Enclosing the natural occupation numbers of hypoxanthine

Hypoxanthine, C₅H₄N₄O, has the SMILES O=c1[nH]cnc2[nH]cnc12, whose order numbers its heavy atoms. It is held planar, with these (y, z) in Å: O1 (2.23, −1.77), C2 (1.15, −1.22), N3 (−0.06, −2.01), C4 (−1.34, −1.53), N5 (−1.66, −0.27), C6 (−0.56, 0.54), N7 (−0.56, 1.91), C8 (0.76, 2.31), N9 (1.60, 1.30), C10 (0.79, 0.18). Hydrogens lie on the outer bisectors, with N–H = 1.01 Å and C–H = 1.09 Å. Ĥ is the Coulomb Hamiltonian of 8 of its 12 valence π electrons (62 electrons in all are frozen) in 8 orbitals: π₃² π₄² π₅² π₆² of Hartree–Fock (RHF) in 6-31G, and the 4 virtual π combinations closest to the STO-3G space. Its rounded integrals define a finite-basis problem, not the continuum one. Energies are in mEh, with totals counted from E(RHF) = −484.106 Eh. The Fock levels are π₃ −535 (28% on O1), π₄ −438 (29% on N3), π₅ −419 (39% on N7), π₆ −322 (22% on C10), π₇ 163 (37% on C4), π₈ 194 (35% on C2), π₉ 267 (33% on C8) and π₁₀ 396 (27% on C10). Percentages are uncertified weights of orbitals on atoms and, below, of vectors in excitations i → a of the RHF determinant (only the largest are listed).

ψ is the lowest of 1764 ¹A′ states (in Cs), and n₁ ≥ … ≥ n₈ are the eigenvalues of its spin-summed one-electron density matrix. Given sharp floors L under its energy and β under the next level, bound them from the energies E and occupations of trial states φ: the normalized Møller–Plesset wavefunctions through a given order. Bounds are rounded outwards. Widths are taken from the printed bounds; other table entries, intermediate steps and diagnostics use unrounded values.

As an exception, sums of occupations come from their rounded bounds. The margin (±) from Weyl's inequality is rounded up.

The second ¹A′ level (67% π₆ → π₇), rounded down, is β = 197. A verified Cholesky factorization of Ĥ − β plus a rank-one term proves that only ψ lies below it (this step needs the whole matrix, and is not timed below). A converged Temple bound gives L ≈ −69.4303. By Eckart, the angle between φ and ψ has sin²θ ≤ (E − L)/(β − L). Half of any orbital's occupation is a probability, sin²α, and no measurement separates two states by more than their angle, so α moves by at most θ. By min–max this holds for each n_k.

Order 2 lies 2.4124 above L, so θ ≤ arcsin √(2.4124/266.430) ≈ 0.09530. Its n₅ = 0.0375 has α = 0.1373, so ψ's lies between 2 sin²(0.1373 − θ) and 2 sin²(0.1373 + θ), in [0.003, 0.107]. Its n₄ = 1.9541 has α = 1.4187, so ψ's lies between 2 sin²(1.4187 − θ) and 2 sin²(1.4187 + θ), in [1.880, 1.994]. Weyl's inequality with the trace distance gives only n₅ = 0.0375 ± 0.191, which does not even prove it positive. The last column divides by the uncertified true n₅ = 0.0520.
φ | dimension | ms to find φ | E − L | θ ≤ | true θ (uncertified) | n₄ of φ | of ψ | n₅ of φ | of ψ | width/n₅
RHF | 1 | <0.1 | 69.4 | 0.536 | 0.29 | 2 | [1.478, 2] | 0 | [0, 0.522] | 10
order 1 | 153 | 2 | 10.6 | 0.201 | 0.12 | 1.9731 | [1.805, 2] | 0.0218 | [0, 0.181] | 3.5
order 2 | 1195 | 3 | 2.41 | 0.0953 | 0.062 | 1.9541 | [1.880, 1.994] | 0.0375 | [0.003, 0.107] | 2.0
order 3 | 1747 | 4 | 0.629 | 0.0487 | 0.032 | 1.9451 | [1.908, 1.973] | 0.0451 | [0.020, 0.079] | 1.1
order 4 | 1764 | 5 | 0.175 | 0.0257 | 0.017 | 1.9410 | [1.922, 1.958] | 0.0487 | [0.034, 0.066] | 0.62
order 6 | 1764 | 7 | 0.0143 | 0.00734 | 0.0048 | 1.9382 | [1.933, 1.944] | 0.0513 | [0.0467, 0.0561] | 0.18
order 8 | 1764 | 9 | 0.00122 | 0.00214 | 0.0014 | 1.9375 | [1.9360, 1.9391] | 0.0519 | [0.0505, 0.0533] | 0.054

With order 8's θ ≤ 0.00214:
occupation | φ's natural orbital | in φ | α | in ψ
n₁ | 62% π₅ | 1.9724 | 1.4531 | [1.9713, 1.9734]
n₂ | 63% π₃ | 1.9667 | 1.4413 | [1.9655, 1.9678]
n₃ | 77% π₄ | 1.9608 | 1.4304 | [1.9596, 1.9620]
n₄ | 96% π₆ | 1.9375 | 1.3931 | [1.9360, 1.9391]
n₅ | 61% π₈ | 0.0519 | 0.1618 | [0.0505, 0.0533]
n₆ | 49% π₇ | 0.0459 | 0.1522 | [0.0446, 0.0473]
n₇ | 70% π₉ | 0.0407 | 0.1432 | [0.0395, 0.0420]
n₈ | 98% π₁₀ | 0.0240 | 0.1098 | [0.0230, 0.0250]

The weak occupations, from n₅ on, add up to [0.157, 0.168], while 8 less the others gives [0.1577, 0.1676]. Between 0.02 and 1.98, a common rule for choosing active orbitals, lie n₁ to n₈, and provably no others. Lowering L by 0.1 would widen n₅ to [0.040, 0.065], by 1 to [0.020, 0.098] and by 10 to [0, 0.240].